Anticommuting sets for a compass model on a strip of three triangles

Each site has a spin ½ with Pauli matrices X, Y, Z, and a string is a product of these. Enclose the lowest eigenvalue E₀ of
  (a) H = Y₁Y₂ + X₁X₃ + X₂X₃ + Z₂Z₄ + Y₃Y₄ + Z₃Z₅ + X₄X₅
  (b) H = −2X₁X₂ − 2Y₁Y₃ − Z₂Z₃ − 2Y₂Y₄ − X₃X₄ − 2X₃X₅ − 2Z₄Z₅
  (c) H = Y₁Y₂ − 2Z₁Z₃ − 2X₂X₃ − 2Z₂Z₄ − 2Y₃Y₄ − 2Z₃Z₅ + X₄X₅

Bounds are rounded outwards (lower ones down, upper ones up). Percentages come from the rounded numbers as printed.

(a) Giving each term its own lowest eigenvalue, E₀ ≥ −7. These terms anticommute:
  Y₁Y₂ with X₁X₃, X₂X₃, Z₂Z₄
  X₁X₃ with Y₃Y₄, Z₃Z₅
  X₂X₃ with Z₂Z₄, Y₃Y₄, Z₃Z₅
  Z₂Z₄ with Y₃Y₄, X₄X₅
  Y₃Y₄ with Z₃Z₅, X₄X₅
  Z₃Z₅ with X₄X₅
A sum Σ aP of mutually anticommuting strings squares to Σ a², so it is at least −√(Σ a²). Splitting the terms into such groups,
  Y₁Y₂ + X₂X₃ + Z₂Z₄ ≥ −√(1 + 1 + 1) = −√3
  Y₃Y₄ + X₄X₅ + Z₃Z₅ ≥ −√(1 + 1 + 1) = −√3
  X₁X₃ ≥ −1
and E₀ ≥ −1 − 2√3 ≥ −4.4642.

Putting a = ⟨P⟩ gives Σ⟨P⟩² ≤ 1 on any such set. These inequalities can be added with weights, even where the sets overlap. The weighted sets
  4 × {Y₁Y₂, X₂X₃, Z₂Z₄}
  1 × {Z₂Z₄, Y₃Y₄, X₄X₅}
  3 × {X₁X₃, Y₃Y₄, Z₃Z₅}
  2 × {Y₃Y₄, Z₃Z₅, X₄X₅}
add up to 4⟨Y₁Y₂⟩² + 3⟨X₁X₃⟩² + 4⟨X₂X₃⟩² + 5⟨Z₂Z₄⟩² + 6⟨Y₃Y₄⟩² + 5⟨Z₃Z₅⟩² + 3⟨X₄X₅⟩² ≤ 10. By Cauchy–Schwarz, with each squared coupling divided by its coefficient in that sum,
  ⟨H⟩² ≤ 10·(1/4 + 1/3 + 1/4 + 1/5 + 1/6 + 1/5 + 1/3) = 52/3,
so E₀ ≥ −2√39/3 ≥ −4.1634.

For an upper bound, start from the uniform mixture with X₁X₃ = X₂X₃ = X₄X₅ = −1. With c = cos θ and s = sin θ, U = exp(iθG/2) has U†PU = cP + i·sPG if P anticommutes with G. Apply U in turn for
  G = Y₁Z₂X₃, c₁ = 15/17, s₁ = −8/17
  G = Z₂Y₄X₅, c₂ = 12/13, s₂ = 5/13
  G = Y₃Z₄X₅, c₃ = 12/13, s₃ = −5/13
  G = Z₃X₄Y₅, c₄ = 24/25, s₄ = 7/25
Only products of the fixed strings have nonzero means in the starting state, so ⟨Y₁Y₂⟩ = s₁c₂ = −96/221, ⟨X₁X₃⟩ = −c₁c₃c₄ = −864/1105, ⟨X₂X₃⟩ = −c₁c₂c₃c₄ = −10368/14365, ⟨Z₂Z₄⟩ = −s₂c₄ = −24/65, ⟨Y₃Y₄⟩ = c₂s₃ = −60/169, ⟨Z₃Z₅⟩ = −c₂c₃s₄ = −1008/4225, ⟨X₄X₅⟩ = −c₂c₃c₄ = −3456/4225. This gives ⟨H⟩ = −96/221 − 864/1105 − 10368/14365 − 24/65 − 60/169 − 1008/4225 − 3456/4225 ≤ −3.7188.

Hence −4.1634 ≤ E₀ ≤ −3.7188, a gap of 12% of the trial energy's depth below the spectrum's mean (at 0). Numerically (uncertified) E₀ ≈ −3.8814, so the lower bound has 63% of the slack.

(b) Term by term, E₀ ≥ −12. These terms anticommute:
  X₁X₂ with Y₁Y₃, Z₂Z₃, Y₂Y₄
  Y₁Y₃ with Z₂Z₃, X₃X₄, X₃X₅
  Z₂Z₃ with Y₂Y₄, X₃X₄, X₃X₅
  Y₂Y₄ with X₃X₄, Z₄Z₅
  X₃X₄ with Z₄Z₅
  X₃X₅ with Z₄Z₅
Grouping the terms,
  −Z₂Z₃ − 2Y₁Y₃ − 2X₃X₅ ≥ −√(1 + 4 + 4) = −3
  −X₃X₄ − 2Y₂Y₄ − 2Z₄Z₅ ≥ −√(1 + 4 + 4) = −3
  −2X₁X₂ ≥ −2
and E₀ ≥ −8.

The weighted sets
  3 × {X₁X₂, Y₁Y₃, Z₂Z₃}
  2 × {X₁X₂, Z₂Z₃, Y₂Y₄}
  3 × {Y₁Y₃, Z₂Z₃, X₃X₅}
  4 × {Y₂Y₄, X₃X₄, Z₄Z₅}
  2 × {X₃X₅, Z₄Z₅}
add up to 5⟨X₁X₂⟩² + 6⟨Y₁Y₃⟩² + 8⟨Z₂Z₃⟩² + 6⟨Y₂Y₄⟩² + 4⟨X₃X₄⟩² + 5⟨X₃X₅⟩² + 6⟨Z₄Z₅⟩² ≤ 14. By Cauchy–Schwarz,
  ⟨H⟩² ≤ 14·(4/5 + 4/6 + 1/8 + 4/6 + 1/4 + 4/5 + 4/6) = 1113/20,
so E₀ ≥ −7.4599.

For an upper bound, take these blocks side by side (unnormalized, with Z = 1 on ↑):
  3|↑↑⟩ + 2|↑↓⟩ − 2|↓↑⟩ − 3|↓↓⟩ on sites 1 and 3, with ⟨X₁⟩ = −12/13, ⟨X₃⟩ = 12/13, ⟨Z₃⟩ = 0, ⟨Y₁Y₃⟩ = 5/13
  5|↑↑↑⟩ + 3|↑↑↓⟩ + |↑↓↑⟩ + 3|↑↓↓⟩ − 3|↓↑↑⟩ − |↓↑↓⟩ − 3|↓↓↑⟩ − 5|↓↓↓⟩ on sites 2, 4 and 5, with ⟨X₂⟩ = −9/11, ⟨Z₂⟩ = 0, ⟨X₄⟩ = 7/11, ⟨X₅⟩ = 9/11, ⟨Y₂Y₄⟩ = ⟨Z₄Z₅⟩ = 6/11
A term's mean is the product of its parts' means in the blocks. This gives ⟨H⟩ = −2·(−12/13)·(−9/11) − 2·(5/13) − 2·(6/11) − (12/13)·(7/11) − 2·(12/13)·(9/11) − 2·(6/11) = −938/143 ≤ −6.5594.

Hence −7.4599 ≤ E₀ ≤ −6.5594, a gap of 14% of the trial energy's depth below the spectrum's mean (at 0). Numerically E₀ ≈ −6.8253, so the lower bound has 70% of the slack.

(c) Term by term, E₀ ≥ −12. These terms anticommute:
  Y₁Y₂ with Z₁Z₃, X₂X₃, Z₂Z₄
  Z₁Z₃ with X₂X₃, Y₃Y₄
  X₂X₃ with Z₂Z₄, Y₃Y₄, Z₃Z₅
  Z₂Z₄ with Y₃Y₄, X₄X₅
  Y₃Y₄ with Z₃Z₅, X₄X₅
  Z₃Z₅ with X₄X₅
Grouping the terms,
  Y₁Y₂ − 2Z₁Z₃ ≥ −√(1 + 4) = −√5
  −2X₂X₃ − 2Z₂Z₄ − 2Y₃Y₄ ≥ −√(4 + 4 + 4) = −2√3
  X₄X₅ − 2Z₃Z₅ ≥ −√(1 + 4) = −√5
and E₀ ≥ −2√3 − 2√5 ≥ −7.9363.

The weighted sets
  1 × {Y₁Y₂, Z₁Z₃, X₂X₃}
  1 × {X₂X₃, Z₂Z₄, Y₃Y₄}
  1 × {Y₃Y₄, Z₃Z₅, X₄X₅}
add up to ⟨Y₁Y₂⟩² + ⟨Z₁Z₃⟩² + 2⟨X₂X₃⟩² + ⟨Z₂Z₄⟩² + 2⟨Y₃Y₄⟩² + ⟨Z₃Z₅⟩² + ⟨X₄X₅⟩² ≤ 3. By Cauchy–Schwarz,
  ⟨H⟩² ≤ 3·(1 + 4 + 4/2 + 4 + 4/2 + 4 + 1) = 54,
so E₀ ≥ −3√6 ≥ −7.3485.

For an upper bound, start from the uniform mixture with Z₁Z₃ = Z₂Z₄ = Z₃Z₅ = 1. Apply U in turn for
  G = Y₂X₃Z₄, c₁ = 24/25, s₁ = −7/25
  G = X₃Y₄Z₅, c₂ = 24/25, s₂ = 7/25
  G = X₁Y₂Z₃, c₃ = 40/41, s₃ = −9/41
  G = Z₃X₄Y₅, c₄ = 40/41, s₄ = 9/41
Then ⟨Y₁Y₂⟩ = c₁c₂s₃ = −5184/25625, ⟨Z₁Z₃⟩ = c₁c₂c₃ = 4608/5125, ⟨X₂X₃⟩ = −s₁c₄ = 56/205, ⟨Z₂Z₄⟩ = c₁c₂c₃c₄ = 36864/42025, ⟨Y₃Y₄⟩ = c₁s₂c₃ = 1344/5125, ⟨Z₃Z₅⟩ = c₁c₂c₄ = 4608/5125, ⟨X₄X₅⟩ = −c₁c₂s₄ = −5184/25625. This gives ⟨H⟩ = −5184/25625 − 2·(4608/5125) − 2·(56/205) − 2·(36864/42025) − 2·(1344/5125) − 2·(4608/5125) − 5184/25625 ≤ −6.8263.

Hence −7.3485 ≤ E₀ ≤ −6.8263, a gap of 7.6% of the trial energy's depth below the spectrum's mean (at 0). Numerically E₀ ≈ −6.9263, so the lower bound has 81% of the slack.